A two-electron CdTe quantum dot in a magnetic field

Two electrons move in a continuous plane with ħω₀ = 1 meV of parabolic confinement and a perpendicular field of 0.6 T. CdTe is modelled by one band with m* = 0.096, dielectric constant 10.2 and |g*| = 1.6, taking 1 hartree = 27211.4 meV and μ_B = 0.057884 meV/T as exact. Is the ground state a singlet or a triplet?

Bounds on ε, on energies and on the fields at which levels change order are rounded outwards (lower ones down, upper ones up). Percentages come from the printed bounds.

In meV, ½ħω_c = 0.057884 × 0.6/0.096 = 0.3617750, ħω = √(1² + 0.3617750²) = 1.063429, and the effective hartree is 27211.4 × 0.096/10.2² = 25.10856. So the relative motion is p² + r²/4 + λ/r with λ = √(25.10856/1.063429) = 4.859109. If λ/r raises its lowest level of angular momentum m by ε, the energy is 1.063429(2 + m + ε) − 0.3617750m, less 1.6 × 0.057884 × 0.6 = 0.0555686 for the triplets of odd m. Only m ≥ 0 can win.

In the free state, Bazley gives ε ≥ min(λ/⟨r⟩, 2), and first order ε ≤ λ⟨r⟩/(2m + 1). The tangent 1/r ≥ 3/2a − r²/2a³ leaves an oscillator.
m | ⟨r⟩ | Bazley | a | tangent | first order
0 | √(π/2) | 2.000 | 2.3 | 3.1690 + 1(√0.2013 − 1), so 2.617 | 6.090
1 | (3/2)√(π/2) | 2.000 | 2.5 | 2.9155 + 2(√0.3780 − 1), so 2.145 | 3.045
2 | (15/8)√(π/2) | 2.000 | 2.8 | 2.6031 + 3(√0.5573 − 1), so 1.842 | 2.284

Now let f be that state times n powers of r. Rayleigh–Ritz gives upper bounds, and the inner projection λ/r ≥ λ|g⟩⟨g|r|g⟩⁻¹⟨g|, on the functions g = (free Hamiltonian − energy)f, gives lower ones.
m | at λ = 0 | simple bounds | n = 8
0 | 2.127 | [4.909, 8.604] | [5.60003, 5.60004]
1 | 2.773 | [5.053, 6.012] | [5.43610, 5.43611]
2 | 3.530 | [5.657, 5.960] | [5.72681, 5.72682]
The tangent at a = 3.1 puts m = 3 above 5.914 even with the Zeeman term, and rises by about 0.51 for each further m. So the ground state is the m = 1 triplet, with the m = 0 singlet 0.16392 to 0.16394 meV higher. Of the listed m, the simple bounds would leave m = 0, 1 and 2 open.

The first five m have these energies at other fields, where a higher m may lie lower.
B (T) | ħω | λ | m = 0 | m = 1 | m = 2 | m = 3 | m = 4
0 | √(1 + 0²) = 1.000 | 5.011 | [5.337, 5.338] | [5.570, 5.571] | [6.124, 6.125] | [6.839, 6.840] | [7.641, 7.642]
0.15 | √(1 + 0.09044²) = 1.004 | 5.001 | [5.354, 5.355] | [5.484, 5.485] | [5.964, 5.965] | [6.578, 6.579] | [7.307, 7.308]
0.3 | √(1 + 0.1809²) = 1.016 | 4.971 | [5.404, 5.405] | [5.434, 5.435] | [5.846, 5.847] | [6.366, 6.367] | [7.029, 7.030]
0.9 | √(1 + 0.54266²) = 1.1378 | 4.698 | [5.904, 5.905] | [5.555, 5.556] | [5.744, 5.745] | [5.947, 5.948] | [6.411, 6.412]
1.2 | √(1 + 0.72355²) = 1.2343 | 4.510 | [6.294, 6.295] | [5.769, 5.770] | [5.871, 5.872] | [5.945, 5.946] | [6.343, 6.344]
1.8 | √(1 + 1.0853²) = 1.4758 | 4.125 | [7.246, 7.247] | [6.387, 6.388] | [6.355, 6.356] | [6.214, 6.215] | [6.522, 6.523]

These selected pairs of levels provably change order:
m | n | between (T) | width/upper end | time
0 and 1 | 2 | not resolved | – | –
0 and 1 | 3 | 0.331 and 0.353 | 6.2% | 0.25 s
0 and 1 | 4 | 0.34512 and 0.34518 | 0.017% | 0.22 s
0 and 1 | 6 | 0.34514 and 0.34515 | 0.0029% | 0.17 s
1 and 3 | 8 | 1.48426 and 1.48427 | 0.00067% | 0.22 s
1 and 2 | 8 | 1.63941 and 1.63942 | 0.00061% | 0.22 s